The best order of 8 unequal ions in a linear harmonic trap

8 classical particles move on the x axis: 4 of kind A (charge q = 2, trap energy x²), 3 of kind B (charge q = 3, trap energy 1.5x²) and 1 of kind C (charge q = 4, trap energy 2x²). A pair at distance r adds qq′/r. Find the order in the ground state, and enclose its energy E₀.

Bounds, including the cost of other orders, are rounded outwards (lower ones down, upper ones up), and the closest rival's energy down and its slack up. Percentages come from the printed bounds.

Clusters first. Write each trap energy as kx²/2. The k total 21, so Lagrange's identity bounds the trap energy below by Σ_pairs kk′r²/42, and each pair can be minimized alone.
pair | number | energy | best r | minimum
AA | 6 | (2/21)r² + 4/r | 2.759 | 2.1748
AB | 12 | (1/7)r² + 6/r | 2.759 | 3.2621
AC | 4 | (4/21)r² + 8/r | 2.759 | 4.3495
BB | 3 | (3/14)r² + 9/r | 2.759 | 4.8932
BC | 3 | (2/7)r² + 12/r | 2.759 | 6.5243
So E₀ ≥ 103.84. The sum of a triple's three such pair energies has the minimum (certified as below) AAA 7.279 (×4), ABA 9.590 (×18), ACA 11.855 (×6), ABB 12.647 (×12), ACB 15.507 (×12), BBB 16.378 (×1), BCB 19.859 (×3). Each pair lies in 6 triples, and dividing the total by 6 gives E₀ ≥ 114.44. The 70 clusters of 4, divided by 15, give 122.89. The 56 clusters of 5, divided by 20, give 129.62.

In a fixed order each pair energy is convex in x′ − x, so it lies above its tangent at trial positions, a constant force qq′/r². The particles then decouple. With G the net force on one from the others, minimizing kx²/2 − Gx gives E ≥ E_trial − Σ (kx − G)²/(2k) for that whole order. Take AABBCBAA at −3.59, −2.6, −1.63, −0.61, 0.48, 1.61, 2.59, 3.59. For each later particle, a row gives the distance, the pair energy and the force on that particle.
A₁ | 0.99, 4.0404, 4.081 | 1.96, 3.0612, 1.562 | 2.98, 2.0134, 0.676 | 4.07, 1.9656, 0.483 | 5.2, 1.1538, 0.222 | 6.18, 0.6472, 0.105 | 7.18, 0.5571, 0.078
A₂ | 0.97, 6.1856, 6.377 | 1.99, 3.0151, 1.515 | 3.08, 2.5974, 0.843 | 4.21, 1.4252, 0.339 | 5.19, 0.7707, 0.148 | 6.19, 0.6462, 0.104
B₃ | 1.02, 8.8235, 8.651 | 2.11, 5.6872, 2.695 | 3.24, 2.7778, 0.857 | 4.22, 1.4218, 0.337 | 5.22, 1.1494, 0.22
B₄ | 1.09, 11.0092, 10.1 | 2.22, 4.0541, 1.826 | 3.2, 1.875, 0.586 | 4.2, 1.4286, 0.34
C₅ | 1.13, 10.6195, 9.398 | 2.11, 3.7915, 1.797 | 3.11, 2.5723, 0.827
B₆ | 0.98, 6.1224, 6.247 | 1.98, 3.0303, 1.53
A₇ | 1, 4, 4
particle | G | kx | slack
A₁ | −7.207 | −7.18 | 0.00018
A₂ | −5.245 | −5.2 | 0.00051
B₃ | −4.821 | −4.89 | 0.00079
B₄ | −2.01 | −1.83 | 0.0054
C₅ | 2.099 | 1.92 | 0.0040
B₆ | 4.865 | 4.83 | 0.00020
A₇ | 5.22 | 5.18 | 0.00040
A₈ | 7.099 | 7.18 | 0.0016
The rows' pair energies sum to 13.4387 + 14.6402 + 19.8597 + 18.3669 + 16.9833 + 9.1527 + 4, and the trap adds 48.1368. The minimum for AABBCBAA is therefore in [144.565, 144.579].

trial for AABBCBAA | lower | upper | gap/E₀
equal spacing 1 from −3.5, matched to the equilibrium | 140.9 | 145.1 | 2.9%
equilibrium rounded to 0.1 | 144.23 | 144.61 | 0.26%
equilibrium rounded to 0.01 | 144.565 | 144.579 | 0.0097%
equilibrium rounded to 0.001 | 144.577277 | 144.577315 | 2.6×10⁻⁵%
Measured from the final upper bound, the cluster bounds leave 28%, 21%, 15% and 10%.

The closest rival, AABBBCAA, taken at −3.6, −2.61, −1.64, −0.63, 0.36, 1.47, 2.57, 3.57, has the unbalanced forces 1×10⁻⁵, −0.021, −0.014, 0.093, −0.135, 0.187, −0.121, 7×10⁻⁵, so it can't go below its energy less its slack, 144.737 − 0.013 = 144.724. Certifying all 140 orders (up to reflection) at their equilibria, in interval arithmetic, took 0.3 s. The table has the lowest 14 and the highest two.
rank | order | spacings | E, at least
1 | AABBCBAA | 0.99, 0.97, 1.02, 1.10, 1.13, 0.98, 0.99 | 144.577310
2 | AABBBCAA | 0.99, 0.97, 1.01, 0.99, 1.11, 1.09, 1.00 | 144.736
3 | AAABCBBA | 0.98, 0.84, 0.90, 1.09, 1.12, 1.09, 1.15 | 144.792
4 | AABBCABA | 0.99, 0.97, 1.02, 1.09, 0.99, 0.95, 1.14 | 144.809
5 | AAACBBBA | 0.98, 0.84, 1.00, 1.09, 1.00, 1.08, 1.15 | 144.809
6 | AABCBABA | 0.99, 0.98, 1.13, 1.09, 0.89, 0.94, 1.14 | 144.835
7 | AABACBBA | 0.99, 0.97, 0.89, 0.96, 1.11, 1.08, 1.15 | 144.887
8 | AABCABBA | 0.99, 0.98, 1.12, 0.96, 0.88, 1.07, 1.15 | 144.919
9 | AAABBCBA | 0.98, 0.83, 0.89, 0.99, 1.10, 1.20, 1.16 | 144.925
10 | AACBBABA | 1.00, 1.09, 1.11, 0.98, 0.88, 0.94, 1.14 | 145.000
11 | AABBACBA | 0.99, 0.97, 1.01, 0.86, 0.97, 1.20, 1.15 | 145.044
12 | AABABCBA | 0.99, 0.96, 0.88, 0.86, 1.10, 1.20, 1.16 | 145.047
13 | ABABCABA | 1.14, 0.94, 0.88, 1.09, 0.99, 0.95, 1.14 | 145.068
14 | AACABBBA | 1.00, 1.09, 0.97, 0.86, 0.99, 1.07, 1.15 | 145.081
139 | BBBAAAAC | 1.20, 1.03, 0.84, 0.72, 0.72, 0.77, 1.10 | 147.71
140 | BBAAAABC | 1.19, 0.89, 0.73, 0.71, 0.72, 0.87, 1.26 | 147.93
The first equilibrium's energy is at most 144.577311. So 144.577310 ≤ E₀ ≤ 144.577311, and the ground state is AABBCBAA. Any inequivalent order costs at least 0.15 more, about 0.10% of E₀.